20 strictly correlated electrons in a three-dimensional harmonic dot

In continuous three-dimensional space, 20 electrons have the angle-averaged density ρ of oscillator orbitals of unit length. By radial nodes and angular momentum, the occupations are 2 in (0, 0), 6 in (0, 1), 2 in (1, 0) and 10 in (0, 2). Pairs at distance d repel with w = 1/d. V is the least mean repulsion of any plan, a joint distribution of the 20 positions with density ρ.

Bounds on V and on integrals are rounded outwards (lower ones down, upper ones up), and percentages come from the printed numbers unless stated otherwise. The tangent's constant term is rounded down.

For a closed-form bound, project each position stereographically to a unit vector X in four dimensions, with r = 1.5 on the equator. Then 1/d = cc′/|X − X′| for c² = 3/(2.25 + r²). By its tangent in |X − X′|² near 1.45², 1/|X − X′| is at least 0.7064 + 0.328 X·X′. The pair sums are squares of Σc and ΣcX less self-terms, and a mean square is at least the squared mean. With ∫ρc ≥ 15.85, ∫ρc² ≤ 12.97 and |∫ρcX| ≥ 0.52, this gives V ≥ ½[0.7064(15.85² − 12.97) + 0.328(0.52² − 12.97)] ≥ 82.0.

Upper bounds. The mean number N(r) within r is 1, 2, … at r = 0.689, 0.891, 1.03, 1.15, 1.25, 1.33, 1.41, 1.49, 1.56, 1.64, 1.71, 1.78, 1.85, 1.93, 2.02, 2.11, 2.23, 2.37, 2.58. Cut ρ into 2000 thin shells of equal weight, deal them into 100 equally likely configurations, optimize each one's angles and rotate it at random. Placing electrons at N(r) = t, 1 + t, 2 + t, … for 0 < t < 1 gives V ≤ 90.174, the zigzag t, 2 − t, 2 + t, 4 − t, 4 + t, … gives 90.106, and annealing the deal gives 90.083 (13 s).

Lower bounds. Suppose w ≥ g = u(r) + u(r′) + Σ_{l≤L} K_l(r, r′) P_l(cos θ) at all radii and mutual angles θ, where each kernel K_l is positive semidefinite. Summed over all pairs and self-pairs, its term is a sum of squared multipole moments, which average at least those of ρ (zero for l > 0). So V ≥ 19∫ρu + ½∬ρρK₀ − ½Σ∫ρK_l(r, r). A semidefinite program finds g in 20 radial splines, and interval arithmetic checks it everywhere, lowering it slightly where needed. Gaps to the best plan are relative to its repulsion:
L | unknowns | V ≥ | gap | time | g at r = r′ = 1.6
0 | 210 | 61.991 | 31% | 4 s | 0.312
1 | 420 | 82.329 | 8.6% | 7 s | 0.441 + 0.203 cos θ
2 | 630 | 86.999 | 3.4% | 9 s | 0.483 + 0.265 cos θ + 0.095 P₂
3 | 840 | 89.249 | 0.93% | 11 s | 0.512 + 0.320 cos θ + 0.162 P₂ + 0.064 P₃
4 | 1050 | 89.842 | 0.27% | 10 s | 0.526 + 0.348 cos θ + 0.199 P₂ + 0.095 P₃ + 0.030 P₄
6 | 1470 | 89.996 | 0.097% | 15 s | 0.535 + 0.367 cos θ + 0.225 P₂ + 0.120 P₃ + 0.051 P₄ + 0.014 P₅
8 | 1890 | 89.997 | 0.095% | 18 s | 0.535 + 0.367 cos θ + 0.226 P₂ + 0.120 P₃ + 0.051 P₄ + 0.014 P₅
Terms of g under 0.0005 in size are left out.

So 89.997 ≤ V ≤ 90.083. What follows is uncertified. In the best plan, multipole fluctuations account for 2% of the unrounded gap (l = 1), 4% (l = 2), 5% (l = 3), 7% (l = 4) and 3% (l = 5). The rest is any other l, w − g on the plan's pairs, and discretization.

The bound's derivative approximates the Kantorovich potential v = δV/δρ; a trap −v would balance the repulsion. The last three columns are averages over the best plan, for an electron at r and for the count within r:
r | N(r) | ρ | v − v(3) | r² × outward force | distance to nearest neighbour | count's variance
0.39 | 0.21 | 0.79 | 6.47 | 0.18 | 1.2 | 0.2
0.57 | 0.59 | 0.70 | 6.22 | 0.53 | 1.2 | 0.2
0.99 | 2.67 | 0.60 | 5.34 | 2.52 | 1.2 | 0.5
1.2 | 4.51 | 0.57 | 4.76 | 4.20 | 1.3 | 0.3
1.4 | 6.81 | 0.52 | 4.16 | 6.01 | 1.3 | 0.7
1.6 | 9.50 | 0.43 | 3.54 | 8.00 | 1.3 | 0.8
1.7 | 10.90 | 0.38 | 3.23 | 8.94 | 1.4 | 0.4
1.9 | 13.58 | 0.28 | 2.62 | 10.71 | 1.5 | 0.6
2 | 14.78 | 0.23 | 2.33 | 11.51 | 1.4 | 0.7
2.3 | 17.56 | 0.11 | 1.52 | 13.47 | 1.5 | 0.8
2.7 | 19.36 | 0.027 | 0.586 | 15.29 | 1.7 | 0.4
3 | 19.82 | 0.0073 | 0 | 16.16 | 2.0 | 0.2

How closely the rounded series for g follow w at r = r′ = 1.6 (rounded and not yet lowered, they can slightly exceed it):
θ | w | L = 1 | L = 2 | L = 4 | L = 8
15° | 2.394 | 0.637 | 0.824 | 1.138 | 1.232
30° | 1.207 | 0.617 | 0.772 | 0.983 | 1.031
45° | 0.817 | 0.585 | 0.694 | 0.793 | 0.804
60° | 0.625 | 0.543 | 0.604 | 0.625 | 0.624
75° | 0.513 | 0.494 | 0.514 | 0.508 | 0.510
90° | 0.442 | 0.441 | 0.436 | 0.438 | 0.441
105° | 0.394 | 0.388 | 0.376 | 0.393 | 0.394
120° | 0.361 | 0.340 | 0.339 | 0.360 | 0.360
150° | 0.324 | 0.265 | 0.313 | 0.319 | 0.324
180° | 0.312 | 0.238 | 0.313 | 0.312 | 0.311

Each program's dual is a relaxed pair distribution. In any plan 20 + 2⟨Σ_{i<j} P_l(cos θ)⟩ is a mean square, but these distributions need to keep it nonnegative only for l ≤ L:
l | L = 1 | L = 2 | L = 4 | L = 8 | plan
1 | 0.3 | 0.03 | 0.1 | 0.1 | 0.1
2 | −166 | 1.5 | 0.2 | 0.2 | 0.3
3 | 48 | −166 | 4 | 3 | 4
4 | 154 | 151 | 3 | 5 | 3.0
5 | −14 | 13 | −59 | 1.8 | 1.2
6 | −84 | 123 | 124 | 14 | 18